Ground-state bootstrap of a soft mode with two components

On the whole of ℝ², with ħ = 1, H = ½(p_x² + p_y²) + V and
  V = 2(x² + y²) + (x² + y²)² + x²y² + 0.25(x³ − 3xy²) + 3xy.
Bound the ground energy E₀ on both sides.

Bounds, including derived ones, are rounded outwards (lower ones down, upper ones up). Widths, growth factors and percentages come from the printed numbers, and keep two significant digits.

Expanded, V = x⁴ + 3x²y² + y⁴ + 0.25x³ − 0.75xy² + 2x² + 3xy + 2y². The partial derivatives of V are
  V_x = 4x³ + 6xy² + 0.75x² − 0.75y² + 4x + 3y
  V_y = 6x²y + 4y³ − 1.5xy + 3x + 4y
Stationarity, ⟨[H, O]⟩ = 0, gives
  O = xp_x: ⟨p_x²⟩ = 4⟨x⁴⟩ + 6⟨x²y²⟩ + 0.75⟨x³⟩ − 0.75⟨xy²⟩ + 4⟨x²⟩ + 3⟨xy⟩
  O = yp_y: ⟨p_y²⟩ = 6⟨x²y²⟩ + 4⟨y⁴⟩ − 1.5⟨xy²⟩ + 3⟨xy⟩ + 4⟨y²⟩
  O = p_x: 4⟨x³⟩ + 6⟨xy²⟩ + 0.75⟨x²⟩ − 0.75⟨y²⟩ + 4⟨x⟩ + 3⟨y⟩ = 0
  O = p_y: 6⟨x²y⟩ + 4⟨y³⟩ − 1.5⟨xy⟩ + 3⟨x⟩ + 4⟨y⟩ = 0
So E₀ = ⟨ε⟩, with ε = 3x⁴ + 9x²y² + 3y⁴ + 0.625x³ − 1.875xy² + 4x² + 6xy + 4y².

Every state has ⟨O†O⟩ ≥ 0, and the ground state also has ⟨O†[H, O]⟩ ≥ 0, as O cannot lower its energy. For O = ∂_x + W, with a polynomial W, these are ⟨P⟩ ≥ 0 and ⟨N⟩ ≥ 0, where
  P = xV_x + W² − W_x, N = ½V_xx − 2WV_x + 0.5|∇W|², and likewise in the other variables.

From below:
  O = ∂_x − 0.05 + 2.3x + 0.62y + 0.13x² + 0.11xy + 0.12y²: P₁ = 4.0169x⁴ + 0.0286x³y + 6.0433x²y² + 0.0264xy³ + 0.0144y⁴ + 1.348x³ + 0.6672x²y − 0.0616xy² + 0.1488y³ + 9.277x² + 5.841xy + 0.3724y² − 0.49x − 0.172y − 2.2975
  O = ∂_y + 0.02 + 0.61x + 2.3y − 0.05x² − 0.45xy − 0.05y²: P₂ = 0.0025x⁴ + 0.045x³y + 6.2075x²y² + 0.045xy³ + 4.0025y⁴ − 0.061x³ − 0.779x²y − 3.631xy² − 0.23y³ + 0.3701x² + 5.788xy + 9.288y² + 0.4744x + 0.192y − 2.2996
  ε − 0.5P₁ − 0.5P₂ = 0.9903x⁴ − 0.0368x³y + 2.8746x²y² − 0.0357xy³ + 0.99155y⁴ − 0.0185x³ + 0.0559x²y − 0.0287xy² + 0.0406y³ − 0.82355x² + 0.1855xy − 0.8302y² + 0.0078x − 0.01y + 2.29855
This equals 2.1 + vᵀGv, where the positive pivots of G's Gaussian elimination show that it is a sum of squares:
  v = (y², xy, x², y, x, 1), G = [0.99155, −0.01785, 0.97, 0.0203, −0.003, −0.42; −0.01785, 0.9346, −0.0184, −0.01135, 0.019, 0.09; 0.97, −0.0184, 0.9903, 0.00895, −0.00925, −0.42; 0.0203, −0.01135, 0.00895, 0.0098, 0.00275, −0.005; −0.003, 0.019, −0.00925, 0.00275, 0.01645, 0.0039; −0.42, 0.09, −0.42, −0.005, 0.0039, 0.19855], pivots ≈ 0.99, 0.93, 0.041, 0.0064, 0.015, 0.011
Hence E₀ ≥ 2.1.

From above:
  O = ∂_x + 3.1x: N₃ = −24.8x⁴ − 37.2x²y² − 4.65x³ + 4.65xy² − 18.8x² − 18.6xy + 3y² + 0.75x + 6.805
  O = ∂_y + 3.1y: N₄ = −37.2x²y² − 24.8y⁴ + 9.3xy² + 3x² − 18.6xy − 18.8y² − 0.75x + 6.805
  −ε − 0.17N₃ − 0.17N₄ − 0.01V_x − 0.01V_y = 1.216x⁴ + 3.648x²y² + 1.216y⁴ + 0.1255x³ − 0.06x²y − 0.5565xy² − 0.04y³ − 1.3215x² + 0.339xy − 1.3065y² − 0.07x − 0.07y − 2.3137
This equals −2.75 + vᵀGv:
  v = (y², xy, x², y, x, 1), G = [1.216, 0, 1.14, −0.02, 0.0243, −0.697; 0, 1.368, 0, −0.30255, −0.0471, 0.144; 1.14, 0, 1.216, 0.0171, 0.06275, −0.686; −0.02, −0.30255, 0.0171, 0.0875, 0.0255, −0.035; 0.0243, −0.0471, 0.06275, 0.0255, 0.0505, −0.035; −0.697, 0.144, −0.686, −0.035, −0.035, 0.4363], pivots ≈ 1.2, 1.4, 0.15, 0.012, 0.035, 0.010
Hence E₀ ≤ 2.75.

Give weight 1 to x and y and weight 2 to each momentum. Both conditions, for all O up to a total weight, and stationarity, for products of two such O, form a semidefinite program in the moments. Its least and greatest ⟨H⟩ bound E₀, and its duals are checked exactly. The width between the bounds is relative to the zero-point energy, E₀ − min V ≈ 2.34.

constraints | free moments | lower | upper | width | seconds
⟨V⟩ with position moments only | 14 | −0.0001 | none | — | 0.01
weight 2, without ⟨O†[H, O]⟩ ≥ 0 | 11 | 2.12 | none | — | 0.01
weight 2 (8 operators) | 17 | 2.12 | 2.69 | 0.24 | 0.02
weight 3 (16 operators) | 35 | 2.3355 | 2.355 | 0.0083 | 0.1
weight 4 (30 operators) | 52 | 2.3367510 | 2.33690 | 6.4×10⁻⁵ | 0.5
weight 5 (50 operators) | 85 | 2.33675547 | 2.33675562 | 6.4×10⁻⁸ | 2

Trial states give E₀ ≤ 2.395 (Hartree product) and E₀ ≤ 2.33675549 (44 oscillator states a variable). The bootstrap's upper bound passes the first at weight 3.

With constraints left out at weight 4, each bound's distance from the opposite end of the best interval, [2.33675547, 2.33675549], grows by the factor in brackets:

restriction | lower | upper
momenta appear in no product | 2.3323 (×990) | 2.67 (×2300)
no product of two momenta | 2.336718 (×8.3) | 2.33694 (×1.3)
no O above weight 2 mixes variables | 2.3317 (×1100) | 2.356 (×130)
⟨O†O⟩ only to weight 3 | 2.33576 (×220) | 2.3406 (×27)
no O of weight 4 acts on y | 2.33644 (×70) | 2.350 (×92)

The same constraints bound other means. The further columns are uncertified.

mean of | certified at weight 4 | a loose optimum at weight 2, without ⟨O†[H, O]⟩ ≥ 0 | Hartree product state
x | [0.00194, 0.00205] | 0.0034 | 0.0012
y | [−0.00742, −0.00731] | −0.012 | −0.00050
x² | [0.19572, 0.19582] | 0.23 | 0.19
y² | [0.19583, 0.19593] | 0.23 | 0.19
xy | [−0.03732, −0.03722] | −0.061 | 0 within 10⁻⁴
x⁴ | [0.10962, 0.10967] | 0.10 | 0.100
p_x² | [1.33463, 1.33477] | 1.17 | 1.35

The covariance of x and y is in [−0.03731, −0.03720], so they are anticorrelated. The variance of x is at least 0.195, so the dipole sum rule makes its polarizability at least 4 × 0.195² ≥ 0.152. A Gaussian with variances 0.18 and 0.18 gives E₀ ≤ 2.4005, above the best upper bound by 2.7% of the zero-point energy.